Vibrational levels v = 0 to 5 of ²⁸Si¹²³Sb

The ²Π state of ²⁸Si¹²³Sb, not rotating and with electron spin ignored, is modelled in cm⁻¹ on the whole line by

H = −1.45 d²/dx² + V, V = 28090y² + 1400y³ − 600y⁴ − 1900y⁵ + 600y⁶, y = 1 − e⁻ˣ < 1.

Here x = 1.4(r − 2.411) for a bond length r in Å, and the reduced mass 22.789 u gives the kinetic coefficient K = 1.45. V was fitted to CCSD(T)/def2-TZVPP energies from 2.17 to 2.72 Å (rms error 0.5 cm⁻¹ about its unrounded minimum) and made to keep a single well outside that range; the rounded numbers define H.

Enclose the eigenvalues E₀ < … < E₅. Could a single Morse curve have these 6 levels? All claims are about this model, not about experiment.

Bounds, including derived ones and any figure marked "at least", are rounded outwards (lower ones down, upper ones up). Unless stated otherwise, widths and differences come from the printed numbers.

A lower bound on E₅ from a trial function needs one on E₆ first. The Morse curve M = 27560(y + 0.0005)² − 1 lies under V, since V − M ≈ 0.9931 − 27.56y + 530y² + 1400y³ − 600y⁴ − 1900y⁵ + 600y⁶ is never negative for y ≤ 1 (Sturm's theorem). Its levels, 400.0099(v + ½) − 1.45(v + ½)² − 1, are lower bounds by the min–max principle: E₀ ≥ 198.6, E₁ ≥ 595.7, E₂ ≥ 989.9, E₃ ≥ 1381.2, E₄ ≥ 1769.6, E₅ ≥ 2155.1 and E₆ ≥ 2537.8.

As trial functions take φ_v = exp(−(138.75 − v)x − 139.1e⁻ˣ) L_v^(277.5 − 2v)(278.2e⁻ˣ), with L a Laguerre polynomial. They are the eigenfunctions of a Morse curve close to 28056(y + 0.00108)², and their mean energies ε and variances σ² are rational. Kato's inequalities, ε − σ²/(β − ε) ≤ E_v ≤ ε + σ²/(ε − α) for E_(v−1) ≤ α < ε < β ≤ E_(v+1), pass each level's best bound so far to its neighbour. Going down, the first step is 2177.6642 − 33.79/(2537.8 − 2177.6642) for E₅. Going up from E₀ ≤ 201.468, the first step is 602.2949 + 16.33/400.8269 for E₁.

v | ε | σ² | lower | upper
0 | 201.4679 | 8.015 | 201.447 | 201.468
1 | 602.2949 | 16.33 | 602.253 | 602.336
2 | 1000.3358 | 14.74 | 1000.298 | 1000.373
3 | 1395.5828 | 12.44 | 1395.551 | 1395.615
4 | 1788.0281 | 16.85 | 1787.984 | 1788.072
5 | 2177.6642 | 33.79 | 2177.570 | 2177.751

Lehmann's method uses all functions at once: if (H − λ)(H − 2537.8) is negative on a j-dimensional space, at least j levels lie between λ and 2537.8, and as at most 6 lie below that, E_(6−j) > λ. Take exp(−(133.75 + k)x − 139.1e⁻ˣ) for k = 0, …, N − 1, which span φ₀ to φ₅ at N = 6. With Ritz values from above, the widths, in parts per million of the fundamental (400.8 cm⁻¹), are as follows. The first row is the table above, and the others are taken before rounding. Only the first row's time includes optimizing the exponents.

functions | E₀ | E₁ | E₂ | E₃ | E₄ | E₅ | time
one each | 52 | 210 | 190 | 160 | 220 | 450 | 600 ms
N = 6 | <0.001 | 0.031 | 1.6 | 17 | 45 | 200 | 9 ms
N = 10 | <0.001 | <0.001 | <0.001 | <0.001 | <0.001 | 0.17 | 10 ms
N = 14 | <0.001 | <0.001 | <0.001 | <0.001 | <0.001 | <0.001 | 20 ms

For v = 2 and 3, ε is provably below E_v (by up to 0.0055), so the mean alone would have been a false upper bound. The best of these enclosures for ²⁸Si¹²³Sb, rounded outwards, are:

v | E_v | E_v − 2E_(v−1) + E_(v−2)
0 | [201.44888, 201.44889] | –
1 | [602.29434, 602.29435] | –
2 | [1000.34134, 1000.34135] | [−2.79848, −2.79844]
3 | [1395.58400, 1395.58401] | [−2.80436, −2.80432]
4 | [1788.01643, 1788.01644] | [−2.81025, −2.81021]
5 | [2177.63272, 2177.63273] | [−2.81616, −2.81612]

A Morse spectrum has equal second differences, so these levels are not one. Extrapolating it from the lowest three gives 10E₂ − 15E₁ + 6E₀ for v = 5. That lies in [2177.69143, 2177.69174], and is too high by at least 0.058 cm⁻¹.

Gaps and ratios use the printed bounds unless stated. Intermediate decimals and uncertified values are each rounded from full precision.